Anharmonic zero-point energy of singlet BrGeI

In dimensionless normal coordinates q ∈ ℝ³, without rotational and Coriolis terms, model singlet BrGeI by H = Σωᵢ(pᵢ² + qᵢ²)/2 + V₃ + V₄ + 0.002Σqᵢ⁶, with pᵢ = −i∂ᵢ. In cm⁻¹, ω₁ = 271 (Ge–Br stretch), ω₂ = 224 (Ge–I stretch) and ω₃ = 84 (bend), and

V₃ = −10q₁³ + 4.3q₁²q₂ − 2q₁²q₃ − 4.4q₁q₂q₃ + 1.8q₁q₃² − 7.8q₂³ − 2.5q₂²q₃ − 1.6q₃³,
V₄ = 0.53q₁⁴ − 0.25q₁²q₂² − 0.53q₁²q₃² + 0.33q₂⁴ − 0.24q₂²q₃² + 0.021q₃⁴.

These are the leading terms, rounded, of a fit to B3LYP/def2-TZVPP gradients, and the sextic wall is added by hand. Bound the lowest eigenvalue E. All claims are about this model, not about experiment.

Bounds, including any figure marked "at least", are rounded outwards (lower ones down, upper ones up), and the threshold for t is rounded up. Widths and percentages come from the printed numbers.

The wall is needed. Without it, the potential along q = t(0, 1, 2) is 280t² − 25.6t³ − 0.294t⁴, negative beyond t = 9.83, so a wave packet moved out there has arbitrarily low energy.

The harmonic ground state has energy 289.5, plus ¾(0.53 + 0.33 + 0.021) + ¼(−0.25 − 0.53 − 0.24) = 0.40575 from V₄ and 0.01125 from the wall. So E ≤ 289.917. At second order, V₃'s mean slopes lower this by 14.1²/542 + 9.55²/448 + 4.65²/168 = 0.6991, and its three-quantum states by 0.1844 (0.0923 from q₁³). The result, 289.0335, is no bound.

For polynomials Wᵢ(q), ‖(∂ᵢ + Wᵢ)ψ‖² ≥ 0 says that pᵢ² ≥ ∂ᵢWᵢ − Wᵢ². So E ≥ L if the potential plus Σωᵢ(∂ᵢWᵢ − Wᵢ²)/2 − L is a sum of squares. A semidefinite program finds W and a Gram matrix of size 20, which are then made exact and checked. The slack is the distance from L to the best upper bound, 289.0356, relative to the 0.881 by which the harmonic state lies above that.

terms in Wᵢ | coefficients | L | slack | time
linear | 12 | 224.0 | 7380% | 100 ms
linear, and qᵢ², qᵢ³ | 18 | 283.3 | 651% | 100 ms
any quadratic (without qᵢ³) | 30 | 283.8 | 594% | 100 ms
cubic in qᵢ and one other mode | 48 | 287.4 | 186% | 100 ms
any cubic | 60 | 289.015 | 2.3% | 200 ms

Ritz's method gives E ≤ 289.219 with up to 2 quanta (10 states), 289.0358 with up to 4 quanta (35 states) and 289.0356 with up to 6 quanta (84 states). Up to 14 quanta change none of these digits.

The last certificate's largest terms are

W₁ ≈ q₁ − 0.0368q₁² − 0.0354 + 0.0102q₁q₂ − 0.0077q₂q₃
W₂ ≈ 0.9992q₂ − 0.0348q₂² − 0.0284 − 0.0089q₂q₃ − 0.0081q₁q₃
W₃ ≈ 0.9987q₃ − 0.0411 − 0.019q₃² + 0.0095q₁q₃ − 0.0063q₂²

To first order, −10q₁³ calls for 3·(−10)/813 = −0.037 as the coefficient of q₁² in W₁; the optimum has −0.037. The dual program is a relaxation: it minimizes the energy over moments of q that obey just these inequalities. The next table gives the fall in L when one Wᵢ alone is kept linear, and uncertified moments for linear W / cubic W / the best Ritz state.

mode | loss | ⟨q⟩ | ⟨q²⟩ | ⟨q⁴⟩
1 (271) | 22 | 0.027 / 0.052 / 0.052 | 0.672 / 0.505 / 0.505 | 49.32 / 0.71 / 0.77
2 (224) | 19 | 0.017 / 0.043 / 0.043 | 0.627 / 0.504 / 0.504 | 42.11 / 0.74 / 0.77
3 (84) | 3.3 | 0.041 / 0.056 / 0.056 | 0.748 / 0.507 / 0.507 | 58.16 / 0.77 / 0.77

Of the first row's slack, the second row (one-mode terms) removes 91%, and the fourth (those and pairs of modes) 97%. For this model of singlet BrGeI, 289.015 ≤ E ≤ 289.0356, a width of 0.0071% of E. The harmonic value 289.5 is too high by at least 0.46, and the second-order one is not excluded. With the wall raised from 0.002, the same methods give [289.037, 289.060] (width 0.023) at 0.006 and [289.088, 289.142] (width 0.054) at 0.02.

Gaps and ratios use the printed bounds unless stated. Intermediate decimals and uncertified values are each rounded from full precision. The final lower bound is the row 'any cubic', and needs its whole certificate, not just the terms printed.